The magnetization curve of the spin-(1, ½) Heisenberg sawtooth chain

Each cell n ∈ ℤ has spins aₙ and bₙ of lengths 1 and ½ (ħ = 1), and

H = H₀ − h Sᶻ_total, with H₀ = Σₙ [aₙ·bₙ + bₙ·aₙ₊₁ + 1.5 aₙ·aₙ₊₁].

Bound M, the ground state's Sᶻ per cell, for h ≥ 0.

Bounds on energies, M and h are rounded outwards (lower ones down, upper ones up). Widths come from the printed bounds.

Let e(h) be the ground-state energy per cell. At h = 2.4, the translates of

K = 0.45 a₁·b₁ + 0.55 a₂·b₂ + 0.55 b₁·a₂ + 0.45 b₂·a₃ + 0.75 a₁·a₂ + 0.75 a₂·a₃ − 0.5 aᶻ₁ − 1.4 aᶻ₂ − 0.5 aᶻ₃ − 1.2 bᶻ₁ − 1.2 bᶻ₂

add up to H. The lowest sectors of K begin at −3.614 for total Sᶻ = 0 (26 states), −3.603 for 1 (22), −3.586 for 2 (13) and −2.748 for 3 (5). So e(2.4) ≥ −3.614.

Below, L ≤ e comes in the same way from clusters of up to nine spins, with optimized weights. These are separate certificates, which are not printed, and L(2.4) = −3.482 improves on the bound from K. A matrix-product state with ⟨H₀⟩ ≤ ε and magnetization m (both rounded safely) gives e ≤ U = ε − hm, rounded up. Reversing all spins shows that M ≥ 0 for h > 0. A ground state at h is a trial state at h′, so (h′ − h)M ≤ U(h) − L(h′), and the best h′ on each side gives the last column. A cluster certificate proves M = 1.5 for h > 7.001.

h | ε | m | U | L | proved M
0 | −2.2533 | 0 | −2.2533 | −2.321 | within ±0.48
0.6 | −2.1579 | 0.5 | −2.4579 | −2.538 | 0.22 to 0.57
1.2 | −2.1579 | 0.5 | −2.7579 | −2.823 | 0.36 to 0.61
1.8 | −2.1579 | 0.5 | −3.0579 | −3.133 | 0.43 to 0.70
2.4 | −1.9066 | 0.621 | −3.397 | −3.482 | 0.47 to 0.77
3 | −1.6561 | 0.7138 | −3.7975 | −3.886 | 0.55 to 0.87
3.6 | −1.3449 | 0.808 | −4.2537 | −4.321 | 0.64 to 0.96
4.2 | −0.9568 | 0.9074 | −4.7678 | −4.84 | 0.74 to 1.05
4.8 | −0.4858 | 1.0121 | −5.3438 | −5.394 | 0.85 to 1.15
5.4 | 0.0479 | 1.1167 | −5.9822 | −6.039 | 0.98 to 1.23
6 | 0.6201 | 1.2172 | −6.6831 | −6.715 | 1.07 to 1.33
6.6 | 1.3238 | 1.3286 | −7.4449 | −7.48001 | 1.21 to 1.43
7.2 | 2.5 | 1.5 | −8.3 | −8.3 | 1.5

The trial states stay at m ≈ 1/2 (1/3 of saturation) from h = 0.6 to 1.8, but with U − L up to 0.0801 there, M is held only loosely. The trial state at h = 0.6 has, averaged over n, ⟨aᶻₙ⟩ = 0.018, ⟨bᶻₙ⟩ = 0.482, ⟨aₙ·bₙ⟩ = −0.056, ⟨bₙ·aₙ₊₁⟩ = −0.056 and ⟨aₙ·aₙ₊₁⟩ = −1.364.

At h = 1.2, the rows 0.6 and 2.4 give (−2.538 + 2.7579)/0.6 ≤ M ≤ (−2.7579 + 3.482)/1.2. That interval depends on the cluster (a run of sites in the order a₁, b₁, a₂, …) as follows. The row a₁…a₃ beats the −3.614 of K on the same cluster, because K has simple weights in place of the optimal ones.

best of up to three clusters of each length, by the sum of both L | L(0.6) | L(2.4) | M(1.2) | width, as a part of saturation | time
a₁b₁a₂ | −3.30001 | −4.20001 | 0 to 1.21 | 81% | 0.03 s
a₁…b₂ | −3.30001 | −4.20001 | 0 to 1.21 | 81% | 0.04 s
a₁…a₃ | −2.646 | −3.595 | 0.18 to 0.70 | 35% | 0.08 s
a₁…b₃ | −2.646 | −3.595 | 0.18 to 0.70 | 35% | 0.4 s
a₁…a₄ | −2.601 | −3.528 | 0.26 to 0.65 | 26% | 1 s
a₁…b₄ | −2.601 | −3.528 | 0.26 to 0.65 | 26% | 2 s
first table (up to 9 spins) | −2.538 | −3.482 | 0.36 to 0.61 | 17% | 2 s

The rounded table can't prove an exactly flat plateau, but it limits how wide one can be. A state of magnetization M has ⟨H₀⟩ ≥ L + hM for every row of the first table. To be a ground state it must lie at or below every trial energy, which is possible only between the fields listed here for chosen values of M.

M | ⟨H₀⟩ ≥ | lowest h | highest h
0 | −2.321 | 0 | (−2.1579 + 2.321)/0.5 ≤ 0.33
1/2 | −2.223 | (−2.223 + 2.2533)/0.5 ≥ 0.06 | (−1.9066 + 2.223)/(0.621 − 0.5) ≤ 2.62
1 | −0.594 | (−0.594 + 0.9568)/(1 − 0.9074) ≥ 3.91 | (0.0479 + 0.594)/(1.1167 − 1) ≤ 5.51